Bounds on the charge gap of an acyclic C₁₄H₁₆ non-Kekulé diradical in the extended Hubbard model

The molecule is C₁₄H₁₆, with the SMILES [CH2]C(=C)C(C([CH2])=CC=C)=C(C=C)C=C. Its 14 carbons, numbered in that order, have one π orbital each, and the 13 bonds are 1–2–3, 4–5–6, 7–8–9, 10–11–12, 13–14, 2–4, 4–10, 5–7 and 10–13. The Hamiltonian is H = −t Σ hᵢⱼ + U Σ nᵢ↑nᵢ↓ + V Σ (nᵢ − 1)(nⱼ − 1), where hᵢⱼ = Σσ (c†ᵢσ cⱼσ + h.c.) hops along a bond. Here t = 1, U = 6 and V = 1.5 on the bonds, so energies are in units of t.

E(N) is the lowest energy of this finite lattice model with N π electrons and any spin. We bound Δ = E(15) + E(13) − 2E(14), the model's ionization energy less its electron affinity.

Bounds are rounded outwards (lower ones down, upper ones up). Differences and percentages come from the printed numbers.

The Hückel levels are ±2.2957, ±1.7321, ±1.5509, ±1.0918, ±1, ±0.3638 and 0 (twice), so 14 free electrons leave an open shell, with two in the two orbitals at 0. The graph is bipartite, so particle–hole symmetry gives E(15) = E(13) + 6.

energy | N = 13 | N = 14 | N = 15 | second difference
free electrons | −16.0686 | −16.0686 | −16.0686 | 0.0000
best determinant found (upper bounds) | −6.522 | −5.357 | −0.522 | 3.670
matrix-product state (upper bounds) | −8.104 | −6.630 | −2.104 | 3.052

To prove Δ > 0, lower bounds on E(13) and E(15) must add up to more than 2×(−6.630) = −13.260. For each N we minimize ⟨H⟩ over moments for which ⟨A†B⟩ is a positive semidefinite matrix and ⟨A†(Σnᵢ − N)⟩ = 0, averaging over the four permutations of the atoms that preserve H, and verify the dual solution in interval arithmetic. For N = 13 and 15 every multiplet has a member with total Sᶻ = ½, so that is fixed too. Rung 0 draws A and B from 1, cᵢσ, nᵢ, nᵢ↑nᵢ↓, cᵢ↑cᵢ↓ and the spins Sᵢ, and each later rung adds a family, all together with adjoints, spin-rotated images and i ↔ j.

rung | added | most moments | seconds | E(13) ≥ | E(14) ≥ | E(15) ≥ | Δ ≥ | Δ ≤
0 | – | 791 | 1.9 | −17.115 | −16.069 | −11.115 | −14.970 | 21.930
1 | nᵢ↓cᵢ↑ on the 14 atoms | 1139 | 2.5 | −12.176 | −9.839 | −6.176 | −5.092 | 9.470
2 | c†ᵢσ cⱼσ′ and cᵢσ cⱼσ′ on the 13 bonds | 2833 | 33 | −9.874 | −7.685 | −3.874 | −0.488 | 5.162
3 | Sᶻᵢcⱼ↑ + S⁻ᵢcⱼ↓ on the 13 bonds | 3883 | 50 | −9.428 | −7.218 | −3.428 | 0.404 | 4.228

Rung 3 is the first to prove Δ > 0. By the last, 14 electrons are favoured over both 13 and 15 for every chemical potential between −6.630 + 9.428 = 2.798 and −3.428 + 6.630 = 3.202. The last brackets on the three energies are 1.324, 0.588 and 1.324 wide, which makes that on Δ 3.824 wide, or 125% of the trial states' |Δ|.

Rung 2 gives these bounds when it is told less about the sector.

rung 2 with | E(13) ≥ | E(14) ≥ | E(15) ≥ | Δ ≥ | Δ ≤
no condition on Sᶻ | −9.927 | −7.685 | −3.927 | −0.594 | 5.162
only ⟨Σnᵢ⟩ = N | −9.927 | −7.685 | −3.927 | −0.594 | 5.162

These are some of the last rung's uncertified moments, with the symmetry-averaged trial states' in brackets.

moment | N = 13 | N = 14 | N = 15
⟨n₁⟩ | 0.944 (0.954) | 1.000 (1.000) | 1.056 (1.046)
⟨n₂⟩ | 0.915 (0.952) | 1.000 (1.000) | 1.085 (1.047)
⟨n₄⟩ | 0.912 (0.804) | 1.000 (1.000) | 1.088 (1.196)
⟨n₅⟩ | 0.910 (0.932) | 1.000 (1.000) | 1.090 (1.068)
⟨n₆⟩ | 0.935 (0.941) | 1.000 (1.000) | 1.065 (1.058)
⟨n₇⟩ | 0.907 (0.953) | 1.000 (1.000) | 1.093 (1.047)
⟨n₈⟩ | 0.926 (0.981) | 1.000 (1.000) | 1.073 (1.019)
Σ⟨nᵢ↑nᵢ↓⟩ | 0.798 (0.922) | 1.055 (1.046) | 1.798 (1.923)

For other values of V rung 2 gives:

V | E(13) | E(14) | E(15) | Δ ≥ | trial Δ | Δ ≤
0 | [−8.363, −6.881] | [−6.515, −5.393] | [−2.363, −0.881] | 0.060 | 3.024 | 5.268
0.75 | [−9.039, −7.412] | [−7.044, −5.951] | [−3.039, −1.412] | −0.176 | 3.078 | 5.264
3 | [−12.878, −10.550] | [−10.339, −8.685] | [−6.878, −4.548] | −2.386 | 2.272 | 5.580
6 | [−39.778, −38.230] | [−35.651, −32.490] | [−33.778, −32.475] | −8.576 | −5.725 | 0.597